Casimir bounds for spins 1/2 and 1 on an elongated square pyramid

Sites 1, 2, 3, 4 have spin s = 1/2; sites 5…9 have spin s = 1. H = Σ J Sᵢ·Sⱼ over 16 bonds:
J = 3 on 1–2, 1–4, 2–3, 3–4
J = 2 on 5–6, 5–8, 6–7, 7–8
J = −1 on 1–5, 1–9, 2–6, 2–9, 3–7, 3–9, 4–8, 4–9
Bound E₀, the lowest of its 3888 energies, by splitting H into solvable pieces.

Bounds are rounded outwards (lower ones down, upper ones up). Gaps, the slack and its shares come from the printed numbers.

If H is a sum of pieces, E₀ is at least the sum of their lowest eigenvalues. S(A) sums the spins on the sites A, so S(A)² = Σ s(s+1) + 2Σ Sᵢ·Sⱼ. Two such spins of sizes a and b, coupled to c (written a ⊗ b → c), have S(A)·S(B) = [c(c+1) − a(a+1) − b(b+1)]/2. Images are under the 8 symmetries generated by (2 4)(6 8) and (1 2)(3 4)(5 6)(7 8).

Minimizing each bond, E₀ ≥ −4×3×(1/2)×(1/2 + 1) − 8×(1/2)×1 − 4×2×1×(1 + 1) = −29. That would need S₅·S(6,8) = −2×2 = −4, below its minimum −3.

A star is a site with some of its neighbours. A linear program shares the couplings among stars:
  1.5 S₁·S(2,4) ≥ −1.5×(1/2)×(1 + 1) = −1.5; likewise S₂·S(1,3), S₃·S(2,4) and S₄·S(1,3)
  S₅·S(6,8) ≥ −1×(2 + 1) = −3; likewise S₆·S(5,7), S₇·S(6,8) and S₈·S(5,7)
  −S₁·S₅ ≥ −(1/2)×1 = −0.5; likewise S₂·S₆, S₃·S₇ and S₄·S₈
  −S₁·S₉ ≥ −(1/2)×1 = −0.5; likewise S₂·S₉, S₃·S₉ and S₄·S₉
Pairs in several pieces get their full J: 2×1.5 = 3 on 1–2; 2×1 = 2 on 5–6 (and pairs equivalent by symmetry). So E₀ ≥ −4×1.5 − 4×3 − 4×0.5 − 4×0.5 = −22. Triangles such as S(1,2,9)² gain nothing. Bicliques such as S(1,3)·S(2,4,9) gain nothing.

S(A)², S(B)² and S(A)·S(B) commute, so mixed pieces are solvable too, bonded or not:
  −S₉·S(1,2,3,4) + 1.5 S(1,2,3,4)² is least at 1 ⊗ 0 → 1: 0 + 1.5×0 = 0
  S₅·S(6,8) ≥ −1×(2 + 1) = −3; likewise S₆·S(5,7), S₇·S(6,8) and S₈·S(5,7)
  −3 S₁·S₃ ≥ −3×(1/2)×(1/2) = −0.75; likewise S₂·S₄
  −S₁·S₅ ≥ −(1/2)×1 = −0.5; likewise S₂·S₆, S₃·S₇ and S₄·S₈
Pairs in several pieces get their full J: 3 − 3 = 0 on 1–3; 2×1 = 2 on 5–6 (and pairs equivalent by symmetry). Subtract the squares' s(s+1) terms, 6×0.75 = 4.5. So E₀ ≥ −4×3 − 2×0.75 − 4×0.5 − 4.5 = −20.

Any state's mean energy bounds E₀ from above. A collinear state with 2, 4, 6, 8 down frustrates 2–9, 4–9 and gives −4×2 − 4×0.75 − 6×0.5 + 2×0.5 = −13. In a coupled state Sᵢ acts as gᵢS(A) (projection theorem), with g = 1 at first. Joining A to B adds the energy K times the product S(A)·S(B), where K = Σ J gᵢgⱼ over the bonds between them:
  Align S(1,3) to 1: g = 1/2.
  Align S(2,4) to 1: g = 1/2.
  Align S(5,7) to 2: g = 1/2.
  Align S(6,8) to 2: g = 1/2.
  S(5,7) with S(6,8), 2 ⊗ 2 → 0: product (0 − 6 − 6)/2 = −6, K = 4×2×(1/2)×(1/2) = 2, energy −12.
  S(1,3) with S(2,4), 1 ⊗ 1 → 0: product (0 − 2 − 2)/2 = −2, K = 4×3×(1/2)×(1/2) = 3, energy −6.
So E₀ ≤ −12 − 6 = −18, with S = 1 carried by S₉.

method | certified E₀ | relative gap to −18.688
16 bonds | ≥ −29.000 | 55%
+ 71 stars | ≥ −22.000 | 18%
+ 4 triangles | ≥ −22.000 | 18%
+ 12 bicliques | ≥ −22.000 | 18%
11 pieces as above | ≥ −20.000 | 7.0%
SDP, ⟨O†O⟩ ≥ 0 for O linear in the spins (9 moments, <0.1 s) | ≥ −30.195 | 62%
SDP, O quadratic (101 moments, 0.1 s) | ≥ −18.759 | 0.38%
collinear | ≤ −13.000 | 30%
coupled | ≤ −18.000 | 3.7%
diagonalization (blocks ≤ 200, <0.1 s) | −18.689 to −18.688 | 0

Uncertified ⟨Sᵢ·Sⱼ⟩, averaged over images, in the ground state (coupled state in brackets): −0.473 (−0.500) on 1–2, 0.297 (0.000) on 1–5, 0.011 (0.000) on 1–9, −1.473 (−1.500) on 5–6. The last split's slack, −18.688 + 20 = 1.312, divides among its pieces by how far their means in that state (from unrounded correlations) exceed their minima:
piece | mean | minimum | share with images
−S₁·S₅ | −0.297 | −0.5 | 62%
−S₉·S(1,2,3,4) + 1.5 S(1,2,3,4)² | 0.28 | 0 | 21%
S₅·S(6,8) | −2.946 | −3 | 16%
−3 S₁·S₃ | −0.7494 | −0.75 | <0.5%
Rounding makes the shares total 99%.

Diagonalization finds S = 1 for the ground state. It puts other total spins, led by 2, above −17.372, so at least 1.316 higher.